Stark shift of 1,1-dichlorosiletane at 40 kV/cm

Treat 1,1-dichlorosiletane (SMILES Cl[Si]1(Cl)CCC1), in one puckered conformation, as a rigid rotor with principal axes a, b and c, ignoring nuclear spin and any torsion or inversion (whose tunnelling can average away a component of a real dipole). Its calculated dipole (B3LYP/def2-SVPD) is 2.29 D along the a axis and 0.94 D along the b axis. With no angular momentum about the field, a state is a function of the field's direction n = (x, y, z) in the frame (a, b, c). In GHz, with its rounded rotational constants, a coupling of 0.5034 per D·kV/cm and L = −i n×∇ on the unit sphere,

H = 2.04 L_x² + 1.67 L_y² + 1.12 L_z² − 46.1x − 18.9y.

Bound its lowest eigenvalue E, and how well 40 kV/cm orients the dipole. All claims are about this model, not about experiment.

Bounds, including derived ones and any figure marked "at least", are rounded outwards (lower ones down, upper ones up), and the field term's minimum is rounded down. Gaps and percentages come from the printed bounds.

The field term alone gives E ≥ −49.8239. To use the kinetic energy, take Barta's bound E ≥ min Hψ/ψ with ψ = exp(k·n). The linear part of this local energy is (2.79k_x − 46.1)x + (3.16k_y − 18.9)y, when k_z = 0, and the rest is −2.04(n×k)_x² − 1.67(n×k)_y² − 1.12(n×k)_z². Cancelling the linear part, with k ≈ (16.5, 5.98, 0), proves E ≥ −529, worse than before. The better choice k = (3.3, 1.3, 0) has

Hψ/ψ ≈ −36.893x − 14.792y − 1.893x² + 9.61xy − 12.197y² − 21.634z².

Add 21.64(x² + y² + z² − 1), which is zero, and complete the squares:

19.75(x + 0.2433y − 0.9341)² + 8.274(y − 0.3514)² + 0.0061z² − 39.893.

Done in exact fractions, this gives E ≥ −39.90.

From above, k = (3.9, 1.55, 0) has |⟨n⟩| = coth 2|k| − 1/(2|k|) = 0.8808596, with |k| = 4.196725, and energy (0.8808596/4.196725)(1.395·3.9² + 1.58·1.55² − 46.1·3.9 − 18.9·1.55). Hence E ≤ −38.635.

For a convergent ladder, keep the spherical harmonics up to J, and within the rest replace the field term by its minimum, about −49.8239. That lowers H and leaves only shell J + 1 coupled; higher shells lie above 1.12(J + 2)(J + 3) − 49.8239. At J = 0 the coupled levels solve E = −46.1²/[3(−47.03 − E)] − 18.9²/[3(−46.66 − E)], the rest of shell 1 lies at −46.11, and the bound is the least of all these.

J | lower | Ritz (upper) | gap/|E| | time
0 | −61 | 0 | 158% | 5 ms
1 | −57 | −27 | 78% | 6 ms
2 | −50 | −35 | 39% | 5 ms
3 | −42.2 | −37.9 | 11% | 6 ms
4 | −38.97 | −38.57 | 1.0% | 8 ms
5 | −38.701 | −38.673 | 0.072% | 8 ms
6 | −38.6857 | −38.6841 | 0.0041% | 10 ms
7 | −38.684989 | −38.684926 | 0.00016% | 10 ms
8 | −38.684966 | −38.684963 | 7.8×10⁻⁶% | 20 ms

So the exponentials miss E by 3.1% from below and 0.13% from above, and the ladder passes them at J = 4 and J = 5. Second-order perturbation theory, −(46.1²/2.79 + 18.9²/3.16)/3 = −292, is too low by at least 250. Harmonic libration about the field, with quanta 10.56 and 13.10, gives half their sum less 49.8239, or −37.99, too high by at least 0.69. Taken alone, the dipole along a gives [−35.499, −35.498] and the dipole along b gives [−12.019, −12.018]; their sum is too low by at least 8.8.

E is concave in the field, and its slope against the relative field is −√(46.1² + 18.9²)⟨cos⟩, for the angle between dipole and field. At 39.6 and 40.4 kV/cm it is at least −38.24614 and −39.1241, against at most −38.68496 midway. So (−38.24614 + 38.68496)/0.01 ≤ √(46.1² + 18.9²)⟨cos⟩ ≤ (−38.68496 + 39.1241)/0.01, and for 1,1-dichlorosiletane ⟨cos⟩ lies in [0.88074, 0.88139]. The last Ritz state has ⟨n⟩ = (0.819, 0.326, 0), uncertified, for a dipole along (0.925, 0.379, 0). The next eigenvalue of this H, 2.79 above E without a field, lies in [−27.42378, −27.42372] by the last row's matrices, which is 11.2611 to 11.2613 above it.

Gaps and ratios use the printed bounds unless stated. Intermediate decimals and uncertified values are each rounded from full precision. The comparisons with E use the table's best bounds, which are tighter than the worked exponentials'.